Two electrons in a plane and a fixed charge of 1.2: a lower bound from the local energy, built term by term

Electrons 1 and 2 move in the xy plane around a fixed nucleus of charge 1.2. Their distances from it are a and b, and from each other u, and ∇ acts on the coordinates of both. E is the ground-state energy. In atomic units
  H = −∇²/2 + V, with V = −6/(5a) − 6/(5b) + 1/u.
A large variational calculation gives E ≈ −3.53309 (computed), and the continuum starts at −2.88. The task is to prove a lower bound without a basis set.

The configurations are |a − b| ≤ u ≤ a + b. The cosines of the triangle's angles at 1, 2 and the nucleus are c₁ = (a² + u² − b²)/(2au), c₂ = (b² + u² − a²)/(2bu) and c = (a² + b² − u²)/(2ab). The lowest state is unique and has no nodes, so it is a function of a, b and u that is symmetric in a and b. With Δ = ∇²,
  |∇a|² = 1, |∇b|² = 1, |∇u|² = 2, ∇a·∇b = 0, ∇a·∇u = c₁, ∇b·∇u = c₂, Δa = 1/a, Δb = 1/b, Δu = 2/u.

The local energy of φ = exp(−S) is
  W = Hφ/φ = V + ΔS/2 − |∇S|²/2.
For any state ψ of this form, integration by parts gives ⟨ψ|H − W|ψ⟩ = ∫|∇ψ − ψ∇φ/φ|²/2 ≥ 0, so E ≥ inf W (Barta's inequality). Here S must be finite inside the region. It may have cusps, but no kink across a surface, which would add a delta function to W. W is concave in the coefficients of S, so optimizing them is a convex problem with one constraint for each configuration, and only a few constraints are active. Adding a multiple of f to S changes W at the rate Δf/2 − ∇S·∇f. It can raise the best bound by at most its coefficient times the sum of these rates, weighted by the active constraints' Lagrange multipliers. Limits are for ε → 0⁺. Where W diverges, the constraint is that its leading coefficient is not negative, and the rates are those of that coefficient. The rates use the printed coefficients. Multipliers and optimized values are only computed. The multipliers add up to 1, apart from those where W diverges, and negligible ones are left out. “Proved” means that W ≥ the bound, with its denominators cleared, was verified rigorously for all configurations by Bernstein subdivision. Proved bounds are rounded down, and the gaps and their percentages come from the bounds and E as printed.

Start with S = α(a + b) + βu, for which
  W = (5α − 12)/(10a) + (5α − 12)/(10b) + (β + 1)/u − α² − β² − αβc₁ − αβc₂.
With β = 0 and α = 2.4, E ≥ −5.8 is proved, which leaves a gap of 2.3 to the computed E.
At the optimum, the active constraints are:
  (1) a = 1/ε + 0.5, b = 0.5, u = 1/ε (electron 1 far away, in line on the same side of the nucleus): W → −α² − β² + α − 2.4, multiplier 1
  (2) a = 0.5 + ε, b = ε, u = 0.5 (electron 2 at the nucleus, in line on the same side of the nucleus): εW → α/2 − 6/5, multiplier 7.6
Constraint (1) lies on a = 1/ε + b, u = 1/ε, where
  W → (5α − 12)/(10b) − (α + β)²/2 − (α − β)²/2.

Each new term comes from a scan of simple ones, with constants sized from the variational wave function. Every candidate in turn is added, with all the coefficients roughly optimized, and one is picked by how much of the gap it closes, with a penalty for a long Δf. The other candidates shown are sampled afterwards, favouring those that gain, but leaving out any that beat it or nearly tie. Pairs of the candidates shown are tried too, though some may be skipped. A pair is kept only if it looks clearly better than those tried that include the term picked and have no tiny coefficient. The search also tries dropping a term that it added earlier, or changing any constant in it. These tries are reported only when they are adopted.

Round 1. About 110 candidates are tried for a term γf, including these:
  f = ln(0.5 + u²), Δf = 16/(1 + 2u²)².
  f = ln(2 + a) + ln(2 + b), Δf = 1/(a(2 + a)) − 1/(2 + a)² + 1/(b(2 + b)) − 1/(2 + b)².
  f = ln(0.2 + a) + ln(0.2 + b), Δf = 1/(a(0.2 + a)) − 1/(0.2 + a)² + 1/(b(0.2 + b)) − 1/(0.2 + b)².
  f = ln(5 + u²), Δf = 40/(5 + u²)².
The rates are left out, because not all their weighted sums are reliable.
With all the coefficients optimized again:
  f | best γ | bound
  ln(0.5 + u²) | no gain (meaning under about 1% of what is left to gain)
  ln(2 + a) + ln(2 + b) | 3.9 | −4.53
  ln(0.2 + a) + ln(0.2 + b) | 0.32 | −5.39
  ln(5 + u²) | no gain
Keep ln(2 + a) + ln(2 + b), so that S = α(a + b) + βu + γ(ln(2 + a) + ln(2 + b)).
With γ = 4, β = −0.07 and α = 0.5, E ≥ −4.54 is proved, which leaves a gap of 1.0.
At the optimum, the active constraints are:
  (1) a = 1.164, b = 0.114, u = 1.05 (in line on the same side of the nucleus): multiplier 0.64
  (2) a = 0.605, b = 0.225, u = 0.83 (in line on opposite sides of the nucleus): multiplier 0.36
Constraint (1) lies on a = b + ℓ, u = ℓ for some ℓ, where
  W = (5α − 12)/(10b) + (β + 1)/ℓ + γ/(2b(2 + b)) − γ/(2(2 + b)²) + γ/(2(2 + b + ℓ)(b + ℓ)) − γ/(2(2 + b + ℓ)²) + (5α − 12)/(10(b + ℓ)) − (α + β + γ/(2 + b + ℓ))²/2 − (α − β + γ/(2 + b))²/2.

Round 2. About 110 candidates are tried for a term δf, including these:
  f = (b − u)³/(0.2 + a)² + (a − u)³/(0.2 + b)².
  f = ln(0.3 + a + b − u), Δf = 1/(a(0.3 + a + b − u)) + 1/(b(0.3 + a + b − u)) − 2/(u(0.3 + a + b − u)) − 2(2 − c₁ − c₂)/(0.3 + a + b − u)².
  f = u², Δf = 8. It makes ε²W → −4δ² at a = 1/ε + 0.5, b = 0.5, u = 1/ε, so δ = 0.
  f = ln(1 + a + b − u), Δf = 1/(a(1 + a + b − u)) + 1/(b(1 + a + b − u)) − 2/(u(1 + a + b − u)) − 2(2 − c₁ − c₂)/(1 + a + b − u)².
  f = ab/(a + b), Δf = a/(b(a + b)) + b/(a(a + b)) − 3a/(a + b)² − 3b/(a + b)² + 4ab/(a + b)³.
  f = b²/(0.5 + a + u) + a²/(0.5 + b + u).
With all the coefficients optimized again:
  f | rates at (1), (2) | weighted sum | best δ | bound
  (b − u)³/(0.2 + a)² + (a − u)³/(0.2 + b)² | −6.7, 4.6 | −2.6 | −0.077 | −4.39
  ln(0.3 + a + b − u) | −9.2, 6.1 | −3.7 | −0.043 | −4.45
  ln(1 + a + b − u) | −2.2, 1.8 | −0.76 | −0.34 | −4.37
  ab/(a + b) | 0.93, −0.82 | 0.3 | 0.56 | −4.41
  b²/(0.5 + a + u) + a²/(0.5 + b + u) | −2.9, 0.68 | −1.6 | −0.42 | −4.18
Keep b²/(0.5 + a + u) + a²/(0.5 + b + u), so that S = α(a + b) + βu + γ(ln(2 + a) + ln(2 + b)) + δ(b²/(0.5 + a + u) + a²/(0.5 + b + u)).
With δ = −0.4, γ = 1.4, β = −0.3 and α = 1.7, E ≥ −4.19 is proved, which leaves a gap of 0.66.
At the optimum, the active constraints are:
  (1) a = 0.859, b = 0.187, u = 0.814 (70° apart as seen from the nucleus): multiplier 0.95
  (2) a = 1/ε + 0.5, b = 0.5, u = 1/ε + 1 (electron 1 far away, in line on opposite sides of the nucleus): W → −α² − 2αβ − 0.4αγ + αδ − β² − 0.4βγ + βδ − 0.08γ² + 0.8γδ − 2.5δ² + α + 0.32γ − δ − 2.4, multiplier 0.05
  (3) a = ε + ε², b = ε², u = ε (both at the nucleus, in line on the same side of the nucleus): ε²W → α/2 + γ/4 − 6/5, multiplier 1.6
Constraint (2) lies on a = 1/ε + 0.5ℓ, b = 0.5ℓ, u = 1/ε + ℓ for some ℓ, where
  W → (5α − 5δ − 12)/(5ℓ) − (α + β + δ)²/2 + γ/(ℓ(2 + 0.5ℓ)) − γ/(2(2 + 0.5ℓ)²) − (α + β − 2δ + γ/(2 + 0.5ℓ))²/2.

Round 3. About 110 candidates are tried for a term ηf, including these:
  f = b²/(a + u) + a²/(b + u), Δf = 4/(a + u) − b²/(a(a + u)²) − 2b²/(u(a + u)²) − 4bc₂/(a + u)² + 2b²(3 + 2c₁)/(a + u)³ + 4/(b + u) − a²/(b(b + u)²) − 2a²/(u(b + u)²) − 4ac₁/(b + u)² + 2a²(3 + 2c₂)/(b + u)³.
  f = au/(1 + a + b + u) + bu/(1 + a + b + u).
  f = (a − b)²/(1 + u)², Δf = 2(a − b)/(a(1 + u)²) − 2(a − b)/(b(1 + u)²) + 4/(1 + u)² − 4(a − b)²/(u(1 + u)³) + 8(a − b)(c₂ − c₁)/(1 + u)³ + 12(a − b)²/(1 + u)⁴.
  f = ab/(a + b + u), Δf = (a⁴ − 2a³b + a³u − 2ab³ + b⁴ + b³u)/(abu(a + b + u)²).
  f = ln(0.5 + a + u) + ln(0.5 + b + u), Δf = 1/(a(0.5 + a + u)) + 2/(u(0.5 + a + u)) − (3 + 2c₁)/(0.5 + a + u)² + 1/(b(0.5 + b + u)) + 2/(u(0.5 + b + u)) − (3 + 2c₂)/(0.5 + b + u)².
  f = (a − u)²/(0.5 + a + u) + (b − u)²/(0.5 + b + u).
With all the coefficients optimized again:
  f | rates at (1), (2), (3) | weighted sum | best η | bound
  b²/(a + u) + a²/(b + u) | 0.035, 3.5, −0.5 | −0.59 | −0.088 | −4.14
  au/(1 + a + b + u) + bu/(1 + a + b + u) | −0.23, −1.6, 0 | −0.30 | −0.75 | −4.04
  (a − b)²/(1 + u)² | −0.18, 0, 0 | −0.17 | no gain
  ab/(a + b + u) | −0.14, −0.88, 0.25 | 0.22 | 0.52 | −4.07
  ln(0.5 + a + u) + ln(0.5 + b + u) | −1.2, 0, 1 | 0.46 | 0.048 | −4.17
  (a − u)²/(0.5 + a + u) + (b − u)²/(0.5 + b + u) | 2.3, 1.5, 0 | 2.3 | 0.20 | −3.88
Keep (a − u)²/(0.5 + a + u) + (b − u)²/(0.5 + b + u), so that S = α(a + b) + βu + γ(ln(2 + a) + ln(2 + b)) + δ(b²/(0.5 + a + u) + a²/(0.5 + b + u)) + η((a − u)²/(0.5 + a + u) + (b − u)²/(0.5 + b + u)).
With η = 0.2, δ = −0.6, γ = 1.2, β = −0.62 and α = 1.92, E ≥ −3.89 is proved, which leaves a gap of 0.36.

So far, S = 1.92(a + b) − 0.62u + 1.2(ln(2 + a) + ln(2 + b)) − 0.6(b²/(0.5 + a + u) + a²/(0.5 + b + u)) + 0.2((a − u)²/(0.5 + a + u) + (b − u)²/(0.5 + b + u))
gives E ≥ −3.89. The gap is 16% of the first one, and 55% of the binding energy. Optimized, all the terms give −3.88, and leaving out one that was added earlier would give:
  without ln(2 + a) + ln(2 + b): −4.52
  without b²/(0.5 + a + u) + a²/(0.5 + b + u): −4.51

The search went further. Those steps are left out, as each gained little or was not proved, but they did lead to a better bound. The best one proved is E ≥ −3.8, which leaves a gap of 0.27, and comes from
  S = 2.06(a + b) − 0.71u + 0.8(ln(2 + a) + ln(2 + b)) − 0.63(b²/(0.5 + a + u) + a²/(0.5 + b + u)) + 0.214((a − u)²/(0.5 + a + u) + (b − u)²/(0.5 + b + u)) + 0.09 ln(1 + u²) − 0.8(a − b)²/(3 + a + b)².